Building a superpotential for a Cornell potential with a Gaussian contact term for charmonium, one function at a time

In the continuum in three dimensions, H = −0.625∇² + V(r), in GeV and GeV⁻¹, for two quarks of mass 1.6, with V(r) = −0.5/r + 0.18r + 0.2e^(−r²). Bound the lowest level E with ℓ = 2 and with ℓ = 4 by factorizing H. Errors are relative to the kinetic energy.

Bounds are rounded outwards (lower ones down, upper ones up). Errors come from the printed numbers, unless stated otherwise.

For ℓ = 2 and any φ(r), let A = d/dr − 3/r + φ. On reduced radial functions H = 0.625A†A + L, where L = V + 0.625(φ′ + 6φ/r − φ²), so E ≥ inf L (Barta), as A†A ≥ 0. If the solution of Au = 0 has a finite norm and energy, it gives the upper bound ⟨L⟩. Maximizing inf L is a convex problem. Of 32 candidate terms, each step adds the one that does best and can be rounded and proved in interval arithmetic, with near ties going to the shorter formula. A few of the others, picked by rank, are compared with it, using unrounded and uncertified optima. The tables give each step's bounds, L at a few radii, and the time to round and prove the lower bound. Errors are measured from the middle of the node count's interval.

1. Alone, √(1 + r) leaves an error of 7.5%. Using a constant instead would make it 2.6 times as large, and using 1/(10 + r) instead would make it 3.8 times as large. With φ = 0.37√(1 + r), L = −0.5/r − 0.0855625 + 0.0944375r + 1.3875√(1 + r)/r + 0.115625/√(1 + r) + 0.2e^(−r²) ≥ 0.994, tightest at r ≈ 3.9. Here u = r³ exp(−37(1 + r)^(3/2)/150).
2. Adding r/√(100 + r²) removes 96% of the error. That gain would be 96% as large with r/(4 + r²), 78% with √(10 + r) and under 1% with 1/r. With φ = 0.175√(1 + r) + 1.151r/√(100 + r²), L = −0.5/r − 0.019140625 + 0.160859375r + 0.65625√(1 + r)/r + 0.0546875/√(1 + r) − 0.25178125r√(1 + r)/√(100 + r²) + 5.035625/√(100 + r²) − 0.828000625r²/(100 + r²) − 0.719375r²/(100 + r²)^(3/2) + 0.2e^(−r²) ≥ 1.025, tightest at r ≈ 2.7 and 5.1. Here u = r³ exp(−7(1 + r)^(3/2)/60 − 1.151√(100 + r²)).
3. Adding e^(−0.1r) removes 41% of the error. That gain would be 95% as large with a constant, 28% with r e^(−r²) and under 1% with 1/r. With φ = 0.36√(1 + r) + 0.445r/√(100 + r²) − 0.2263e^(−0.1r), φ′ = 0.18/√(1 + r) + 44.5/(100 + r²)^(3/2) + 0.02263e^(−0.1r) and L ≥ 1.02559, tightest at r ≈ 2.8 and 4.7.
4. Adding 1/r removes 60% of the error. That gain would be 96% as large with 1/√r. With φ = 0.518√(1 + r) − 0.15r/√(100 + r²) − 0.4254e^(−0.1r) + 0.005/r, φ′ = 0.259/√(1 + r) − 15/(100 + r²)^(3/2) + 0.04254e^(−0.1r) − 0.005/r² and L ≥ 1.02609, tightest at r ≈ 2.6 and 4.7.
5. Adding r/√(1 + r²) removes 50% of the error. That gain would be 55% as large with r e^(−0.5r). With φ = 0.43√(1 + r) − 0.18r/√(100 + r²) − 0.804e^(−0.1r) + 0.1547/r + 0.43698r/√(1 + r²), φ′ = 0.215/√(1 + r) − 18/(100 + r²)^(3/2) + 0.0804e^(−0.1r) − 0.1547/r² + 0.43698/(1 + r²)^(3/2) and L ≥ 1.02626, tightest at r ≈ 2.6 and 4.2.

A validated node count gives 1.026427739 < E < 1.026427740, with a kinetic energy near 0.432.
step | lower | error | upper | error | L(1) | L(2.8) | L(4) | L(5.3) | L(8) | time
1 | 0.994 | 7.5% | 1.0292 | 0.64% | 1.626 | 1.026 | 0.995 | 1.024 | 1.166 | 10 ms
2 | 1.025 | 0.33% | 1.026447 | 0.0045% | 1.1388 | 1.0251 | 1.0256 | 1.0251 | 1.0459 | 50 ms
3 | 1.02559 | 0.19% | 1.0264360 | 0.0019% | 1.1047 | 1.02560 | 1.02568 | 1.02577 | 1.0371 | 90 ms
4 | 1.02609 | 0.078% | 1.0264300 | 0.00052% | 1.0749 | 1.02613 | 1.02613 | 1.02612 | 1.02639 | 0.2 s
5 | 1.02626 | 0.039% | 1.02642826 | 0.00012% | 1.0403 | 1.02628 | 1.02627 | 1.02628 | 1.02663 | 0.2 s

Refitting without one term multiplies the final unrounded error by 4.6 (√(1 + r)), 1.6 (r/√(100 + r²)), 8.6 (e^(−0.1r)), 2.6 (1/r) and 2.1 (r/√(1 + r²)). At step 5 the dual optimum (uncertified), the lowest-energy distribution that these terms can't rule out, puts probabilities 0.0020, 0.2958, 0.5421 and 0.1601 at r ≈ 0.682, 2.60, 4.16 and 6.41. Its ⟨r⟩ ≈ 4.05 and ⟨V⟩ ≈ 0.594 compare with the true 4.06 and 0.595.

For ℓ = 4, L = V + 0.625(φ′ + 10φ/r − φ²).

1. Alone, √(2 + r) leaves an error of 6.0%. Using a constant instead would make it 2.2 times as large, and using 1/(20 + r) instead would make it 2.8 times as large. With φ = 0.34√(2 + r), L = −0.5/r − 0.1445 + 0.10775r + 2.125√(2 + r)/r + 0.10625/√(2 + r) + 0.2e^(−r²) ≥ 1.454, tightest at r ≈ 5.5. Here u = r⁵ exp(−17(2 + r)^(3/2)/75).
2. Adding e^(−0.1r) removes 99% of the error. That gain would be 99% as large with 1/(20 + r). With φ = 0.453√(2 + r) − 0.5576e^(−0.1r), L = −0.5/r − 0.25651125 + 0.051744375r + 2.83125√(2 + r)/r + 0.315741√(2 + r)e^(−0.1r) − 3.485e^(−0.1r)/r + 0.03485e^(−0.1r) + 0.1415625/√(2 + r) − 0.1943236e^(−0.2r) + 0.2e^(−r²) ≥ 1.48726, tightest at r ≈ 6.3. Here u = r⁵ exp(−0.302(2 + r)^(3/2) − 5.576e^(−0.1r)).
3. Adding r/√(100 + r²) removes 83% of the error. That gain would be 95% as large with a constant. With φ = 0.487√(2 + r) − 0.6082e^(−0.1r) − 0.13226r/√(100 + r²), φ′ = 0.2435/√(2 + r) + 0.06082e^(−0.1r) − 13.226/(100 + r²)^(3/2) and L ≥ 1.487479, tightest at r ≈ 4.4 and 7.2.

A validated node count gives 1.487524167 < E < 1.487524168, with a kinetic energy near 0.558.
step | lower | error | upper | error | L(3) | L(4.3) | L(5.6) | L(7.1) | L(9) | time
1 | 1.454 | 6.0% | 1.4913 | 0.68% | 1.644 | 1.485 | 1.454 | 1.488 | 1.585 | 20 ms
2 | 1.48726 | 0.047% | 1.48752495 | 0.00014% | 1.48730 | 1.48751 | 1.48734 | 1.48743 | 1.49004 | 30 ms
3 | 1.487479 | 0.0081% | 1.487524212 | 8.0×10⁻⁶% | 1.487841 | 1.487480 | 1.487500 | 1.487480 | 1.487784 | 70 ms

At step 3 the dual optimum (uncertified), the lowest-energy distribution that these terms can't rule out, puts probabilities 0.53 and 0.47 at r ≈ 4.40 and 7.13. Its ⟨r⟩ ≈ 5.68 and ⟨V⟩ ≈ 0.930 compare with the true 5.68 and 0.930.

These factorizations alone put the excitation energy between 0.46105 and 0.46127.